Handy–Bessis bounds for the potential 1/r − r + r² (three dimensions, ℓ = 0)

A particle in three dimensions has H = ½p² + V(r), with V = 1/r − r + r² and ħ = m = 1. Its angular momentum is ℓ = 0. Bound the lowest level of this sector, E₀.

Bounds, including derived ones, are rounded outwards (lower ones down, upper ones up). Widths and widening factors come from the printed numbers.

The reduced radial function u obeys −0.5u″ + Uu = Eu, with U = V, and vanishes at the origin like r. The lowest state has no node, so μₜ = ∫rᵗ Gu dr, with G = r, are the moments of a positive measure. For a test function Gh, (H − E)Gh = GR with
  R = −0.5h″ − r⁻¹h′ + (r² − r + r⁻¹ − E)h.
At E = E₀, ∫GRu dr = 0. Taking h = rᵗ gives
  μₜ₊₂ − μₜ₊₁ − Eμₜ + μₜ₋₁ − 0.5t(t + 1)μₜ₋₂ = 0
With μ₀ = 1, in terms of E, μ₁ and μ₋₁,
  μ₂ = E + μ₁ − μ₋₁
  μ₃ = −1 + E + μ₁ + Eμ₁
  μ₄ = 2 + E + E² + 2Eμ₁ − Eμ₋₁
  μ₅ = 2 − E + 2E² + 5μ₁ + 3Eμ₁ + E²μ₁ + μ₋₁ − Eμ₋₁

Their Hankel matrix must be positive, also when weighted by r⁻¹. For instance,
  μ₂ − μ₁² = E + μ₁ − μ₋₁ − μ₁² ≥ 0
  μ₁μ₃ − μ₂² = −E² − μ₁ − Eμ₁ + 2Eμ₋₁ + Eμ₁² + 2μ₁μ₋₁ − μ₋₁² ≥ 0
Where that fails, some h has R > 0, which the integral above forbids at E₀. At E = 1.5,
  h = r² − 6r + 10
  h′ = 2r − 6
  h″ = 2
  R = r⁴ − 7r³ + 14.5r² − 24 + 16r⁻¹
R is positive for r > 0, with minimum 0.19 at r ≈ 1.18. As h > 0 too, the local energy E + R/h exceeds E, and E₀ > 1.5 (Barta).
At E = 2.5,
  h = r⁴ − 9r³ + 27r² − 26.5r − 0.9
  h′ = 4r³ − 27r² + 54r − 26.5
  h″ = 12r² − 54r + 54
  R = r⁶ − 10r⁵ + 33.5r⁴ − 30r³ − 60.9r² + 148.15r − 105.25 + 25.6r⁻¹
R is positive for r > 0, with minimum 0.078 at r ≈ 1.84. Here h changes sign at r ≈ 2.48. Kept only where h < 0, so that hR < 0, the test function is a trial state of energy below E, so E₀ < 2.5.
The table has the best bounds found as more moments are used, each with an exactly checked h. Diagonalization guides the search for E. The interval's width is relative to the first excitation energy in this sector, E₁ − E₀ ≈ 2.29.

moments up to | matrix size | E₀ | width | seconds
r² | 2 | ≥ 0.9 | — | 0.02
r⁴ | 3 | ≥ 1.66 | — | 0.03
r⁶ | 4 | [1.80, 2.38] | 0.25 | 0.04
r⁸ | 5 | [2.10, 2.38] | 0.12 | 0.04
r¹⁰ | 6 | [2.126, 2.183] | 0.025 | 0.04
r¹² | 7 | [2.151, 2.1606] | 0.0042 | 0.05
r¹⁴ | 8 | [2.15654, 2.1588] | 9.9×10⁻⁴ | 0.07
r¹⁶ | 9 | [2.15654, 2.15704] | 2.2×10⁻⁴ | 0.07
r²⁰ | 11 | [2.1569132, 2.156924] | 4.7×10⁻⁶ | 0.1
r²⁴ | 13 | [2.15691647, 2.15691695] | 2.1×10⁻⁷ | 0.1

With moments up to r¹⁰: leaving out the matrix weighted by r⁻¹ widens the interval to [1.0, 3.9], by a factor of 51. Any positive factor may multiply both the measure and the test function, which changes the recursion. With moments up to r¹⁰, and factors scaled to the diagonalized state's size:

factor | E₀ | width
exp(−0.5r) | [2.132, 2.164] | 0.014
exp(−r) | [2.147, 2.174] | 0.012
exp(−3r) | [2.151, 2.169] | 0.0079
exp(−0.2r²) | [2.1523, 2.1582] | 0.0026
exp(−0.4r²) | [2.15684, 2.15740] | 2.4×10⁻⁴
exp(−r²) | ≤ 2.1590 | —

With the factor exp(−0.4r²),
  R = −0.5h″ + (0.8r − r⁻¹)h′ + (0.68r² − r + 1.2 + r⁻¹ − E)h
  0.68μₜ₊₂ − μₜ₊₁ + [0.4(2t + 3) − E]μₜ + μₜ₋₁ − 0.5t(t + 1)μₜ₋₂ = 0
At E = 2.148,
  h = r⁴ − 5.1r³ + 3r² + 9.7r + 11.44
  h′ = 4r³ − 15.3r² + 6r + 9.7
  h″ = 12r² − 30.6r + 6
  R = 0.68r⁶ − 4.468r⁵ + 9.392r⁴ − 2.8092r³ − 15.0648r² + 20.7244r − 10.14512 + 1.74r⁻¹
R is positive for r > 0, with minimum 0.014 at r ≈ 1.22. Also h > 0, so E₀ > 2.148.
At E = 2.158,
  h = r⁶ − 7.6r⁵ + 13r⁴ + 16.2r³ + r² − 115.9r − 115
  h′ = 6r⁵ − 38r⁴ + 52r³ + 48.6r² + 2r − 115.9
  h″ = 30r⁴ − 152r³ + 156r² + 97.2r + 2
  R = 0.68r⁸ − 6.168r⁷ + 20.282r⁶ − 24.1032r⁵ − 14.974r⁴ + 70.5484r³ − 75.458r² + 37.1122r − 8.73 + 0.9r⁻¹
R is positive for r > 0, with minimum 0.017 at r ≈ 0.776. Here h changes sign at r ≈ 3.59, so E₀ < 2.158.

moments up to | E₀ with this factor | width | seconds
r² | ≥ 1.80 | — | 0.01
r⁴ | [1.82, 2.23] | 0.18 | 0.02
r⁶ | [2.150, 2.23] | 0.035 | 0.02
r⁸ | [2.150, 2.1576] | 0.0033 | 0.03
r¹⁰ | [2.15684, 2.15740] | 2.4×10⁻⁴ | 0.05
r¹² | [2.156884, 2.156926] | 1.8×10⁻⁵ | 0.05
r¹⁴ | [2.1569159, 2.1569185] | 1.1×10⁻⁶ | 0.05
r¹⁶ | [2.15691652, 2.15691668] | 7.0×10⁻⁸ | 0.06

E₀ is concave in the coefficient of r² in V, with slope ⟨r²⟩. The same method gives E₀ ≥ 2.0660963 at 0.95 and E₀ ≥ 2.2443489 at 1.05. The chords to E₀ ≤ 2.15691668 at 1 put ⟨r²⟩ in [1.748, 1.817], and diagonalization gives 1.781.

Let E* be the lowest level for ℓ = 1. With test functions r² exp(−0.4r²) h,
  R = −0.5h″ + (0.8r − 2r⁻¹)h′ + (0.68r² − r + 2 + r⁻¹ − E)h
  0.68μₜ₊₂ − μₜ₊₁ + [0.4(2t + 5) − E]μₜ + μₜ₋₁ − 0.5t(t + 3)μₜ₋₂ = 0
  μ₂ = (−50 + 25E + 25μ₁ − 25μ₋₁)/17
  μ₃ = (−1675 + 625E − 565μ₁ + 425Eμ₁ + 225μ₋₁)/289
  μ₄ = (70750 − 43875E + 10625E² − 59600μ₁ + 21250Eμ₁ + 43875μ₋₁ − 10625Eμ₋₁)/4913
At E = 2.96,
  h = r⁴ − 4r³ − 2r² + 11.3r + 24.2
  h′ = 4r³ − 12r² − 4r + 11.3
  h″ = 12r² − 24r − 4
  R = 0.68r⁶ − 3.72r⁵ + 4.88r⁴ + 4.924r³ − 14.124r² + 7.992r − 1.932 + 1.6r⁻¹
R is positive for r > 0, with minimum 0.041 at r ≈ 1.27. Also h > 0, so E* > 2.96.
At E = 3.04,
  h = r⁴ − 20r³ + 140r² − 220r − 160
  h′ = 4r³ − 60r² + 280r − 220
  h″ = 12r² − 120r + 280
  R = 0.68r⁶ − 14.6r⁵ + 117.36r⁴ − 315.8r³ + 155.6r² + 532.8r − 753.6 + 280r⁻¹
R is positive for r > 0, with minimum 1.6 at r ≈ 0.911. Here h changes sign at r ≈ 3.10, so E* < 3.04.
Moments up to r¹⁶ put E* in [2.98079678, 2.98079691], and E* − E₀ in [0.82388010, 0.82388039].